Contact forces on a line: energy bounds for AABBC with masses 6 : 2 : 1

Particles on a continuous line, at zero total momentum, have H = Σpᵢ²/2mᵢ − Σgᵢⱼ δ(xᵢ − xⱼ), with ħ = 1, masses m_A = 6, m_B = 2 and m_C = 1, and couplings g_AA = 2, g_AB = 2, g_AC = 0, g_BB = 3 and g_BC = 1. Like particles are bosons. Bound the bottom E of the spectrum of AABBC, and test its stability.

Bounds given as decimals are rounded outwards (lower ones down, upper ones up), and decimal values of ε down. Percentages come from the printed numbers.

Pairs. If the kinetic energy is shared out as Σaᵢⱼpᵢⱼ², with pᵢⱼ conjugate to xᵢ − xⱼ, each attractive pair contributes at least −g²/4a. With μ the reduced mass, the naive a = 1/(8μ) drops the pairs' overall motion, and Hall and Post's a = (mᵢ + mⱼ)/(2μΣm) does not. Their optimized version also mixes spectators' momenta into each pᵢⱼ (particles are numbered alphabetically). Percentages are gaps to the best upper bound, relative to its size.
The attractive pairs AA, AB, BB and BC get a = (1/24, 1/12, 1/8, 3/16) and E ≥ −24 + 4 × (−12) − 18 + 2 × (−4/3) = −278/3 (138%), or a = (2/17, 8/51, 2/17, 9/68) and E ≥ −17/2 + 4 × (−51/8) − 153/8 + 2 × (−17/9) = −4097/72 (46%). With p₁₂ = (p₁ − p₂)/2, p₁₃ = (p₁ − p₃)/2 + (31/152)p₂ + (11/76)p₄ + (27/152)p₅, p₃₄ = (p₃ − p₄)/2 and p₃₅ = (p₃ − p₅)/2 + (513/1129)(p₁ + p₂) + (1031/2258)p₄, the shares can be a = (0.11468, 0.14826, 0.25239, 0.28699), rounded down, and E ≥ −46.36 (19%).

Orderings. Cut space into the orderings of the particles, and split each contact's g into shares y and y′ for the two orderings that meet there. In one ordering, give the particles numbers u that step up by y from left to right. Completing the squares |∂ᵢΨ + 2mᵢuᵢΨ|², with Σmu shifted to 0, absorbs those shares and leaves the energy ε = −2[Σmu² − (Σmu)²/Σm], so E ≥ min ε. One choice is y = g/2. Another is Barta's, 2mᵢuᵢ = −∂ᵢ ln ψ for ψ = exp(−Σκᵢⱼ|xᵢ − xⱼ|) with κ = μg, and then ε is ψ's local energy. Mirror images are counted together.
Here κ = 6 (AA), 3 (AB), 0 (AC), 3 (BB) and 2/3 (BC).
ordering | ε for y = g/2 | 2mu from ψ | its ε
AABBC | −971/17 | −12, 0, 7/3, 25/3, 4/3 | −569/18
AABCB | −616/17 | −12, 0, 7/3, 0, 29/3 | −661/18
AACBB | −491/17 | −12, 0, −4/3, 11/3, 29/3 | −713/18
ABABC | −808/17 | −12, −11/3, 6, 25/3, 4/3 | −659/18
ABACB | −563/17 | −12, −11/3, 6, 0, 29/3 | −751/18
ABBAC | −1424/17 | −12, −11/3, 7/3, 12, 4/3 | −533/18
ABBCA | −1067/17 | −12, −11/3, 7/3, 4/3, 12 | −533/18
ABCAB | −416/17 | −12, −11/3, 0, 6, 29/3 | −751/18
ABCBA | −56 | −12, −11/3, 0, 11/3, 12 | −553/18
ACABB | −395/17 | −12, −4/3, 0, 11/3, 29/3 | −713/18
ACBAB | −451/17 | −12, −4/3, −7/3, 6, 29/3 | −731/18
BAABC | −536/17 | −29/3, −6, 6, 25/3, 4/3 | −857/18
BAACB | −331/17 | −29/3, −6, 6, 0, 29/3 | −949/18
BABAC | −696/17 | −29/3, −6, 7/3, 12, 4/3 | −731/18
BACAB | −8 | −29/3, −6, 0, 6, 29/3 | −949/18
BBAAC | −43 | −29/3, −11/3, 0, 12, 4/3 | −713/18
Halving is limited by ABBAC, where u = (0, 1, 5/2, 7/2, 7/2) and E ≥ −2[401/4 − (63/2)²/17] = −1424/17 (115%). Barta's choice is limited by BAACB, and gives E ≥ −949/18 (36%).

Best shares. Maximizing min ε, with y + y′ ≥ g at each contact, is a convex problem, whose solution is rounded here. The last column compares its multipliers with the orderings' probabilities in the best one-term trial state, each rounded so that they add up to 1.
ordering | y | ε | probability
AABBC | 1, 0.844, 1.5, −1.222 | −39.09 | 0.134 / 0.154
AABCB | 1, 0.853, −0.618, 2.222 | −39.09 | 0.029 / 0.027
AACBB | 1, −0.727, 1.618, 1.5 | −39.10 | 0.022 / 0.020
ABABC | 0.491, 1.156, 1.555, −1.136 | −39.09 | 0.117 / 0.125
ABACB | 0.495, 1.147, −0.465, 2.136 | −39.12 | 0.025 / 0.022
ABBAC | 0.401, 1.5, 0.445, −0.267 | −39.09 | 0.078 / 0.088
ABBCA | 0.366, 1.5, 0.212, 0.267 | −39.11 | 0.010 / 0.011
ABCAB | 0.474, 0.741, 0.465, 1.596 | −39.09 | 0.014 / 0.014
ABCBA | 0.404, 0.788, 0.788, 0.404 | −39.07 | 0.004 / 0.005
ACABB | 0.261, 0.727, 0.902, 1.5 | −39.11 | 0.019 / 0.019
ACBAB | 0.27, 0.259, 1.098, 1.634 | −39.08 | 0.016 / 0.015
BAABC | 1.509, 1, 1.463, −1.066 | −39.10 | 0.194 / 0.179
BAACB | 1.505, 1, −0.504, 2.066 | −39.09 | 0.040 / 0.032
BABAC | 1.599, 1.111, 0.537, −0.27 | −39.10 | 0.129 / 0.125
BACAB | 1.526, 0.504, 0.504, 1.526 | −39.07 | 0.012 / 0.010
BBAAC | 1.5, 0.889, 1, −0.261 | −39.08 | 0.157 / 0.154
So E ≥ −39.12, and with six decimals in y, E ≥ −39.09 (0.49%, 0.1 s).

Upper bounds. The state exp(−Σ c × gap between neighbours) is continuous if each rate c depends only on the two groups that the gap separates, and an ordering then has weight Π1/c, as does its mirror image.
Barta's ψ has c = 12 (A|ABBC), 29/3 (B|AABC), 4/3 (C|AABB), 12 (AA|BBC), 47/3 (AB|ABC), 40/3 (AC|ABB), 40/3 (BB|AAC) and 29/3 (BC|AAB), and the weighted mean of its ε gives E ≤ −38.52. Rates (13, 9.1, 1.6, 13, 16, 14, 13, 9.8) give −38.79, and a sum of six such terms gives −38.90 (9.3 s).

Result. The same method bounds the fragments, whose energies are the break-up thresholds. For the whole cluster, −39.09 ≤ E ≤ −38.90. The thresholds obey E(AABB) ≥ −37.49, E(AABC) ≥ −16.24, E(AAB) + E(BC) ≥ −16.12 and E(ABBC) ≥ −15.66, and the rest are no lower than the last, so AABBC is stable by at least 1.4.